Interstitial ordering on the tetragonal lattice of chains, with V₁, V₂, V₃′ and V₄

The infinite tetragonal lattice of chains consists of the integer points (x, y, z), with metric R² = 3x² + 3y² + z². Each site has an occupation n = 0 or 1, and H = Σ V nᵢnⱼ, counting each pair once, with couplings labelled by symmetry class. The particles model guest atoms in the parallel tunnels of a framework, ignoring any lower symmetry of the host.

class | R² | example | pairs per site
1 | 1 | (0,0,0) to (0,0,1) | 1
2 | 3 | (0,0,0) to (1,0,0) | 2
3′ | 4 | (0,0,0) to (0,0,2), Δz = ±2 | 1
4 | 6 | (0,0,0) to (1,1,0) | 2

Bound the least energy per site E₀ at each filling θ from 0 to 1/2, for (V₁, V₂, V₃′, V₄) = (6, −3, 1, 1), (−4, 1, 1, 3) and (−6, 2, 2, 1).

With spatial averages θ = ⟨n⟩ and P = ⟨nᵢnⱼ⟩, the energy per site is E = V₁P₁ + 2V₂P₂ + V₃′P₃′ + 2V₄P₄. An inequality that holds in every state of a small cluster can be averaged over all the cluster's symmetry images. That makes it a linear constraint on these moments in any configuration, periodic or not. Below, a, b, c, … are the values on a cluster's sites, in order, and brackets give the classes of their pairs. Coexisting domains of two structures attain the chord between their points (θ, E). Kanamori's method proves a chord to be E₀ by writing E minus the chord as a sum of nonnegative terms.

For (6, −3, 1, 1), E = 6P₁ − 6P₂ + P₃′ + 2P₄. A search of periodic cells suggests these structures, with moments (θ, P₁, P₂, P₃′, P₄):
I: the empty lattice; (0, 0, 0, 0, 0); E = 0
II: particles only where z ≡ 0 mod 3 (3-site cell); (1/3, 0, 1/3, 0, 1/3); E = −4/3
III: particles only where z ≡ 0 mod 2 (2-site cell); (1/2, 0, 1/2, 1/2, 1/2); E = −3/2

On the pair a (0,0,0), b (1,1,0) [in class 4], L₁ = ⟨a(1−b)⟩ = θ − P₄ ≥ 0.
On the right triangle a (0,0,0), b (1,0,0), c (0,1,0) [ab, ac in class 2; bc in 4], the integer N = b+c−a has ⟨N⟩ = θ and ⟨N²⟩ = 3θ − 4P₂ + 2P₄, so N(N−1) ≥ 0 gives L₂ = θ − 2P₂ + P₄ ≥ 0.
Chord I–II is exact, as E + 4θ = L₁ + 3L₂ + 6P₁ + P₃′ ≥ 0.
On (0,0,0), (0,0,1), (0,0,2) [ab, bc in 1; ac in 3′], (a+b+c−1)(a+b+c−2) ≥ 0 gives L₃ = 1 − 3θ + 2P₁ + P₃′ ≥ 0.
Chord II–III is exact, as E − (−θ − 1) = L₁ + 3L₂ + L₃ + 4P₁ ≥ 0.

So at chemical potential μ the ground state has θ = 1/3 for −4 < μ < −1. A linear program at fixed θ also bounds E₀, starting from the range that the one-site moment leaves each term alone (Fréchet's inequalities). The table gives its bound at the θ of II and III as larger clusters are admitted, and the worst gap there, relative to the 9/4 by which III beats a random arrangement with the same θ, which has E = 3/4.

θ | 1/3 | 1/2 | gap
each term alone (Fréchet) | −2 | −3 | 67%
plus L on ≤ 3 sites | −4/3 | −3/2 | 0

For (−4, 1, 1, 3), E = −4P₁ + 2P₂ + P₃′ + 6P₄. The candidates are:
I: θ = 0, E = 0
IV: particles only at (0,0,0), with periods (0,0,1), (2,0,0), (0,2,0) (4-site cell); (1/4, 1/4, 0, 1/4, 0); E = −3/4
V: particles only where y ≡ 0 mod 2 (2-site cell); (1/2, 1/2, 1/4, 1/2, 0); E = −1

On (0,0,0), (0,0,2) [in class 3′], L₄ = ⟨b(1−a)⟩ = θ − P₃′ ≥ 0.
On the sites of L₃, (a−b+c)(a−b+c−1) ≥ 0 gives L₅ = θ − 2P₁ + P₃′ ≥ 0.
Chord I–IV is exact, as E + 3θ = L₄ + 2L₅ + 2P₂ + 6P₄ ≥ 0.
On the square a (0,0,0), b (1,0,0), c (0,1,0), d (1,1,0) [ab, ac, bd, cd in 2; ad, bc in 4], N = a+b+c+d has ⟨N⟩ = 4θ and ⟨N²⟩ = 4θ + 8P₂ + 4P₄, so (N−1)(N−2) ≥ 0 gives L₆ = 1 − 4θ + 4P₂ + 2P₄ ≥ 0.
Chord IV–V is exact, as E − (−θ − 1/2) = L₄ + 2L₅ + (1/2)L₆ + 5P₄ ≥ 0.
So θ = 1/4 for −3 < μ < −1. At θ = 1/2 the linear program's bound, with Fréchet's inequalities always kept, drops from −1 to −3/2 without L₅ and −3/2 without L₆. No other single L matters there.

For (−6, 2, 2, 1), E = −6P₁ + 4P₂ + 2P₃′ + 2P₄. The candidates are:
I: θ = 0, E = 0
IV: θ = 1/4, E = −1
VI: particles only where x + y ≡ 0 mod 2 (2-site cell); (1/2, 1/2, 0, 1/2, 1/2); E = −1

Chord I–IV is exact, as E + 4θ = L₄ + 3L₅ + 4P₂ + 2P₄ ≥ 0.
Chord IV–VI is exact, as E + 1 = L₄ + 3L₅ + L₆ ≥ 0.
So θ = 1/4 for −4 < μ < 0. At θ = 1/2 the linear program's bound drops from −1 to −2 without L₅ and −2 without L₆. No other single L matters there.

The searches whose results were kept took under 0.01 s, with candidate clusters and inequalities already listed.